Orientation of FBeI in 50 kV/cm and 80 GW/cm²

Treat FBeI as a rigid linear rotor with B = 2.169 GHz. A static field of 50 kV/cm acts on its dipole of 0.63 D, and a nonresonant laser of 80 GW/cm², polarized along that field, acts on its polarizability anisotropy of 2.3 Å³ (B3LYP/def2-TZVPPD). The coupling is 0.5034 GHz per D·kV/cm and 0.3163 GHz per Å³·GW/cm². In units of B, rounded, with constants dropped and nuclear spin ignored,

H = J² − 7.31 cos θ − 26.8 cos²θ,

where θ is the angle between axis and field. The angular momentum J has projection M = 1 on the field. Bound the lowest energy E in this sector, and its ⟨cos θ⟩. All claims are about this model, not about experiment.

Bounds, including derived ones and the tabulated min U and max U, are rounded outwards (lower ones down, upper ones up). Slacks come from the printed numbers.

Put c = cos θ and write the state's θ dependence as (1 − c²)^(1/2)f(c). Then H takes f to −(1 − c²)f″ + 4cf′ + (2 − 7.31c − 26.8c²)f. Dropping the derivatives gives E ≥ −32.11, from c = 1. The field-free state f = 1 has ⟨c⟩ = 0 and ⟨c²⟩ = 0.2, so E ≤ −3.36.

For f = exp(∫W dc) the local energy is

U = 2 − 7.31c − 26.8c² + 4cW − (1 − c²)(W′ + W²),

and Barta's inequalities put E between its least and greatest values on [−1, 1]. The least is concave in W, so finding a good polynomial W is a convex problem.

W = 1.8 gives U = −1.24 − 0.11c − 23.56c², with minima −24.7 at c = −1 and −24.9 at c = 1.

W = 2 + 2.7c gives U = −4.7 − 10.11c − 16.59c² + 10.8c³ + 7.29c⁴, with minima −14.690 at c = −1 and −14.896 at c = 0.81.

W = 3.084 + 2.662c − 1.2565c² gives U ≈ −10.1731 − 8.8802c − 3.3151c² + 15.5698c³ − 2.2426c⁴ − 6.6896c⁵ + 1.5788c⁶, with minima −14.152 at c = −1, −14.151 at c = 0.71 and −14.152 at c = 1.

In the table, Ritz's upper bound uses a polynomial f of one degree more than W. Degree 25 gives E ≤ −14.03964341, which is 10.7 below the field-free state's energy. Slack is the distance from min U up to that bound, relative to 10.7. The moments are those of the dual optimum, an uncertified distribution on the lowest points of U.

degree of W | min U | slack | max U | Ritz | ⟨c⟩ | ⟨c²⟩ | time
0 | −25 | 102% | −1 | −7.8 | 0.000 | 1.000 | 30 ms
1 | −14.90 | 8.0% | −3 | −11.5 | 0.717 | 0.660 | 40 ms
2 | −14.16 | 1.1% | −8.1 | −13.25 | 0.776 | 0.643 | 70 ms
3 | −14.051 | 0.11% | −11.5 | −13.85 | 0.785 | 0.642 | 90 ms
5 | −14.03992 | 0.0026% | −10.6 | −14.0357 | 0.786 | 0.642 | 200 ms
7 | −14.039669 | 0.00024% | −3 | −14.039614 | 0.786 | 0.642 | 300 ms
10 | −14.0396468 | 3.2×10⁻⁵% | −13.64 | −14.03964341 | 0.786 | 0.642 | 400 ms

The state of degree 25 has ⟨c⟩ = 0.786 and ⟨c²⟩ = 0.642. Altogether −14.0396468 ≤ E ≤ −14.03964341, or about −30.45 GHz for FBeI. Barta's lower bound is closer than Ritz's upper one at degree 1, 2, 3, 5 and 7. The constant W = 7.31/4 would make U flat, and the bound exact, if the cos²θ coupling were W² ≈ 3.34 in place of 26.8.

E is concave in the coupling x = 7.31 of cos θ, with slope −⟨cos θ⟩. Lower bounds on either side (each from its own W), with the Ritz bound at x (rounded up), therefore enclose the slope. W of degree 0 gives E ≥ −28 at x = −22.69 and E ≥ −39 at 37.31, so (−28 + 14)/30 ≤ ⟨cos θ⟩ ≤ (−14 + 39)/30, or −0.5 ≤ ⟨cos θ⟩ ≤ 0.9. W of degree 1 gives E ≥ −11.7 at x = −2.69 and E ≥ −22.3 at 17.31, so (−11.7 + 14)/10 ≤ ⟨cos θ⟩ ≤ (−14 + 22.3)/10, or 0.23 ≤ ⟨cos θ⟩ ≤ 0.83. W of degree 10 gives E ≥ −14.0160645 at x = 7.28 and E ≥ −14.0632319 at 7.34, so (−14.0160645 + 14.0396434)/0.03 ≤ ⟨cos θ⟩ ≤ (−14.0396434 + 14.0632319)/0.03, or 0.78596 ≤ ⟨cos θ⟩ ≤ 0.78629. The mean dipole of FBeI along the field is between 0.49515 and 0.49537 D.

Gaps and ratios use the printed bounds unless stated. Intermediate decimals and uncertified values are each rounded from full precision. The final lower bound is the table's at degree 10.